One electron on the bare nuclei of C₃H₇N (SMILES CC1CN1)

The 11 nuclei of C₃H₇N are fixed by this idealized Z-matrix, in bohr and degrees:
C1
C2 C1 2.8
C3 C2 2.85 C1 120
N4 C3 2.75 C2 59 C1 110
H5 C1 2.05 C2 110 C3 85
H6 C1 2.05 C2 112 C3 −35
H7 C1 2.05 C2 110 C3 −155
H8 C2 2.05 C1 113 H5 −60
H9 C3 2.05 C2 119 N4 −105
H10 C3 2.05 C2 119 N4 105
H11 N4 1.95 C2 111 C3 −105
One nonrelativistic electron in ℝ³ has H = −½Δ − Σ Zᵢ/rᵢ in atomic units. We enclose the deepest levels of this ion, C₃H₇N³¹⁺.

Bounds are rounded outwards (lower ones down, upper ones up). Percentages come from the printed numbers.

Near a nucleus Z, the other 10 attract by Φ + U₁ + U₂ + …, where the multipole Uₗ has the angular mean square (Mₗrˡ)²/(2l+1), so M₁ is the field. Its 1s level should be near e = −Z²/2 − Φ. Distances are shown rounded, but all sums use them unrounded.
C1: Φ = 6/2.8 + 6/4.89 + 7/4.83 + 3×1/2.05 + 1/4.07 + 1/5.28 + 1/6.61 + 1/6.35 ≈ 7.024, so e ≈ −25.024. The fields, 0.77 from C2, 0.30 from N4, 0.25 from C3, 0.24 from H5 and 6 more, combine to M₁ = 1.13; M₂ = 0.259 and M₃ = 0.210.
C2: Φ = 6/2.8 + 6/2.85 + 7/2.76 + 2×1/3.996 + 1/4.04 + 1/2.05 + 2×1/4.24 + 1/3.91 ≈ 8.748, so e ≈ −26.748. The fields, 0.92 from N4, 0.77 from C1, 0.74 from C3, 0.24 from H8 and 6 more, combine to M₁ = 1.05; M₂ = 0.439 and M₃ = 0.248.
C3: Φ = 6/4.89 + 6/2.85 + 7/2.75 + 1/5.77 + 1/5.19 + 1/6.53 + 1/4.20 + 2×1/2.05 + 1/3.93 ≈ 7.864, so e ≈ −25.864. The fields, 0.93 from N4, 0.74 from C2, 0.25 from C1, 0.24 from H9 and 6 more, combine to M₁ = 1.51; M₂ = 0.382 and M₃ = 0.210.
N4: Φ = 6/4.83 + 6/2.76 + 6/2.75 + 1/6.46 + 1/5.16 + 1/5.73 + 1/4.12 + 2×1/4.09 + 1/1.95 ≈ 7.365, so e ≈ −31.865. The fields, 0.79 from C3, 0.79 from C2, 0.26 from H11, 0.26 from C1 and 6 more, combine to M₁ = 1.60; M₂ = 0.358 and M₃ = 0.172.

Cutting space into disjoint balls and their exterior, with Neumann conditions, lowers every level. For a nucleus alone in a ball of radius d, the slopes of hydrogen's regular s and p solutions at Zd give floors, in units of Z²: N (d = 0.8) has its first two levels above −0.503×49 and −0.181×49; C (d = 0.9) has its first two levels above −0.504×36 and −0.183×36; H (d = 0.6) has no level under −2.557. In C2's ball the others attract by at most Σ Z/(distance − 0.9) ≈ 6/1.9 + 6/1.95 + 7/1.86 + 2×1/3.10 + 1/3.14 + 1/1.15 + 2×1/3.34 + 1/3.01, which rounds up to 12.8. The exterior's potential is harmonic, so it is lowest on some ball's surface. For each ball, here are that attraction, the floors under its first two levels, and the floor under the potential on its surface.
ball | others | first | second | surface
C1 | 10.0 | −28.2 | −16.6 | −16.7
C2 | 12.8 | −31.0 | −19.4 | −19.5
C3 | 11.4 | −29.6 | −18.0 | −18.1
N4 | 10.1 | −34.8 | −19.0 | −18.9
H11 (the worst H) | 11.1 | −13.7 | – | −12.8
So at most 4 levels lie under ρ = −19.5, set by C2's surface, and the ground energy is at least −34.8, against −512 for the united atom.

With that count, Temple's lower bound lies about σ²/(−19.5 − e) under the energy of a trial function with variance σ². A plain 1s has σ² ≈ M₁²/Z² + 9M₂²/2Z⁴ + 45M₃²/Z⁶. The factor 1 + Σ Uₗ(1/(lZ²) + r/((l+1)Z)), over l ≤ L, cancels those multipoles and gains about 9M₁²/4Z⁴ + 15M₂²/2Z⁶ + 525M₃²/8Z⁸.
C1: σ² ≈ 1.13²/36 + 0.259²/288 + 0.210²/1037 ≈ 0.036, and with every remainder bounded it is at most 0.037, costing 0.037/5.52 = 0.0067. Polarizing gains 0.0022 + 1.1×10⁻⁵ + 1.7×10⁻⁶, and leaves σ² ≤ 0.00050, 0.00012, 6.2×10⁻⁵ for L = 1, 2, 3.
C2: σ² ≈ 1.05²/36 + 0.439²/288 + 0.248²/1037 ≈ 0.031, and with every remainder bounded it is at most 0.032, costing 0.032/7.25 = 0.0044. Polarizing gains 0.0019 + 3.1×10⁻⁵ + 2.4×10⁻⁶, and leaves σ² ≤ 0.00087, 0.00012, 4.3×10⁻⁵ for L = 1, 2, 3.
C3: σ² ≈ 1.51²/36 + 0.382²/288 + 0.210²/1037 ≈ 0.064, and with every remainder bounded it is at most 0.065, costing 0.065/6.36 = 0.010. Polarizing gains 0.0040 + 2.3×10⁻⁵ + 1.7×10⁻⁶, and leaves σ² ≤ 0.0011, 0.00021, 0.00016 for L = 1, 2, 3.
N4: σ² ≈ 1.60²/49 + 0.358²/534 + 0.172²/2614 ≈ 0.052, and with every remainder bounded it is at most 0.053, costing 0.053/12.4 = 0.0043. Polarizing gains 0.0024 + 8.2×10⁻⁶ + 3.4×10⁻⁷, and leaves σ² ≤ 0.00043, 6.2×10⁻⁵, 4.8×10⁻⁵ for L = 1, 2, 3.

Lehmann's method treats the 4 functions together: if (H−λ)(H−ρ) is negative on the span of m of them, m levels lie between λ and ρ. Terms between sites are bounded by Cauchy–Schwarz. This and Ritz's upper bounds take 0.4 s of interval arithmetic. The table has each level's enclosure without polarization, its widths before rounding as L grows, and the best enclosure.
level | near | L=0 | widths at L=1, 2, 3 | best | width/Φ
1 | N4 | [−31.8694, −31.8650] | 3×10⁻⁵, 5×10⁻⁶, 3×10⁻⁶ | [−31.867464, −31.867459] | 7×10⁻⁵%
2 | C2 | [−26.7528, −26.7484] | 0.0001, 2×10⁻⁵, 6×10⁻⁶ | [−26.750374, −26.750367] | 8×10⁻⁵%
3 | C3 | [−25.875, −25.863] | 0.0002, 3×10⁻⁵, 2×10⁻⁵ | [−25.86803, −25.86800] | 0.0004%
4 | C1 | [−25.0308, −25.0241] | 9×10⁻⁵, 2×10⁻⁵, 1×10⁻⁵ | [−25.02646, −25.02644] | 0.0003%

The C levels spread over at least 1.72, from C2 up to C1. To more digits C3's e is in [−25.8639987, −25.8639986], so level 3 lies between 0.00400 and 0.00404 below it. The balls' −34.8 was 9.2% too low.